Ground-state phase diagram of the Ising model on the triangular lattice

The infinite triangular lattice consists of the integer points (x, y), with metric R² = x² + xy + y². Each site has a spin σ = ±1, and H = Σ J σᵢσⱼ, counting each pair once, with couplings labelled by symmetry class.

class | R² | example | pairs per site
1 | 1 | (0,0) to (1,0) | 3
2 | 3 | (0,0) to (1,1) | 3
3 | 4 | (0,0) to (2,0) | 3

Bound the ground-state energy per site, E₀, for all real J₁, J₂ and J₃.

With spatial averages C = ⟨σᵢσⱼ⟩, the energy per site is E = 3J₁C₁ + 3J₂C₂ + 3J₃C₃. An inequality that holds in every state of a small cluster can be averaged over all the cluster's symmetry images. That makes it a linear constraint on these moments in any configuration, periodic or not. Below, a, b, c, … are the values on a cluster's sites, in order, and brackets give the classes of their pairs.

On the straight row a (0,0), b (1,0), c (2,0) [ab, bc in class 1; ac in 3], ⟨(a−b+c)²⟩ = 3 − 4C₁ + 2C₃ ≥ 1, as the sum is odd, so L₁ = 1 − 2C₁ + C₃ ≥ 0.
On the equilateral triangle a (0,0), b (2,0), c (0,2) [all pairs in class 3], (a+b+c)² ≥ 1 gives L₂ = 1 + 3C₃ ≥ 0.
On (2,0), (0,1), (1,2) [all pairs in class 2], (a+b+c)² ≥ 1 gives L₃ = 1 + 3C₂ ≥ 0.
On (0,0), (2,0), (0,1) [ac in 1; bc in 2; ab in 3], (a−b+c)² ≥ 1 gives L₄ = 1 + C₁ − C₂ − C₃ ≥ 0.
On (0,0), (1,0), (0,1) [all pairs in class 1], (a+b+c)² ≥ 1 gives L₅ = 1 + 3C₁ ≥ 0.
On a (1,−1), b (0,0), c (2,0), d (0,1), e (1,1) [ab, bd, ce, de in 1; ac, ad, be, cd in 2; ae, bc in 3], ⟨(a−b+c+d−e)²⟩ = 5 − 8C₁ + 8C₂ − 4C₃ ≥ 1, so L₆ = 1 − 2C₁ + 2C₂ − C₃ ≥ 0.
On a (0,0), b (1,0), c (2,0), d (0,1), e (0,2) [ab, ad, bc, bd, de in 1; be, cd in 2; ac, ae, ce in 3], ⟨(a−b+c−d+e)²⟩ = 5 − 6C₁ − 4C₂ + 6C₃ ≥ 1, so L₇ = 2 − 3C₁ − 2C₂ + 3C₃ ≥ 0.
On the centred hexagon a (1,0), b (2,0), c (0,1), d (1,1), e (2,1), f (0,2), g (1,2) [ab, ac, ad, bd, be, cd, cf, de, df, dg, eg, fg in 1; ae, af, bc, bg, cg, ef in 2; ag, bf, ce in 3], ⟨(a+b+c+d+e+f+g)²⟩ = 7 + 24C₁ + 12C₂ + 6C₃ ≥ 1, so L₈ = 1 + 4C₁ + 2C₂ + C₃ ≥ 0.

These enclose a polytope with 7 vertices. As E is linear, its least value at a vertex bounds E₀ from below.

vertex | k with Lₖ = 0 | C₁ | C₂ | C₃ | E
I | 1, 4, 6, 7 | 1 | 1 | 1 | 3J₁ + 3J₂ + 3J₃
II | 3, 4, 5, 6, 8 | −1/3 | −1/3 | 1 | 3J₃ − J₁ − J₂
III | 2, 4, 5, 7 | −1/3 | 1 | −1/3 | 3J₂ − J₁ − J₃
IV | 1, 2, 3, 6 | 1/3 | −1/3 | −1/3 | J₁ − J₂ − J₃
V | 2, 5, 8 | −1/3 | 1/3 | −1/3 | J₂ − J₁ − J₃
VI | 1, 2, 7 | 1/3 | 0 | −1/3 | J₁ − J₃
VII | 2, 3, 8 | 0 | −1/3 | −1/3 | −J₂ − J₃

Periodic structures realize these:
I: σ = +1 everywhere.
II: σ = −1 only where y ≡ 0 mod 2 (2-site cell).
III: σ = −1 only where x − y ≡ 0 mod 3 (3-site √3×√3 cell).
IV: σ = −1 only where y ≡ 0, 1 mod 4 (4-site cell).
V: σ = −1 only where x − y ≡ 0, 1 mod 4 (4-site cell).
VI: σ = −1 only where x − y ≡ 0, 1, 2, 3 mod 8 (8-site cell).
VII: σ = −1 only where 2x − y ≡ 0, 1, 3, 6 mod 8 (8-site cell).

As all 7 are realized, the bound is always exact. A realized vertex is a ground state wherever no adjacent vertex (in brackets) is lower:
I: J₁ + J₂ ≤ 0 (II), J₁ + J₃ ≤ 0 (III), J₁ + 2J₂ + 2J₃ ≤ 0 (IV), 2J₁ + 3J₂ + 4J₃ ≤ 0 (VI).
II: J₁ + J₂ ≥ 0 (I), J₂ ≥ J₃ (III), J₁ ≥ 2J₃ (IV), J₂ ≥ 2J₃ (V), J₁ ≥ 4J₃ (VII).
III: J₁ + J₃ ≥ 0 (I), J₃ ≥ J₂ (II), J₂ ≤ 0 (V), 2J₁ ≥ 3J₂ (VI).
IV: J₁ + 2J₂ + 2J₃ ≥ 0 (I), 2J₃ ≥ J₁ (II), J₂ ≥ 0 (VI), J₁ ≤ 0 (VII).
V: 2J₃ ≥ J₂ (II), J₂ ≥ 0 (III), J₁ ≥ 2J₂ (VII).
VI: 2J₁ + 3J₂ + 4J₃ ≥ 0 (I), 3J₂ ≥ 2J₁ (III), J₂ ≤ 0 (IV).
VII: 4J₃ ≥ J₁ (II), J₁ ≥ 0 (IV), 2J₂ ≥ J₁ (V).

The last table starts from the box in which each moment has its own range, and admits the Lₖ by cluster size. It counts the region's vertices and those that a structure realizes. The searches whose results were kept took 0.5 s.

inequalities | vertices | realized | relative volume
none | 8 | 1 | 10.1
up to 3 sites | 7 | 4 | 1.75
up to 5 sites | 6 | 5 | 1.06
up to 7 sites | 7 | 7 | 1.00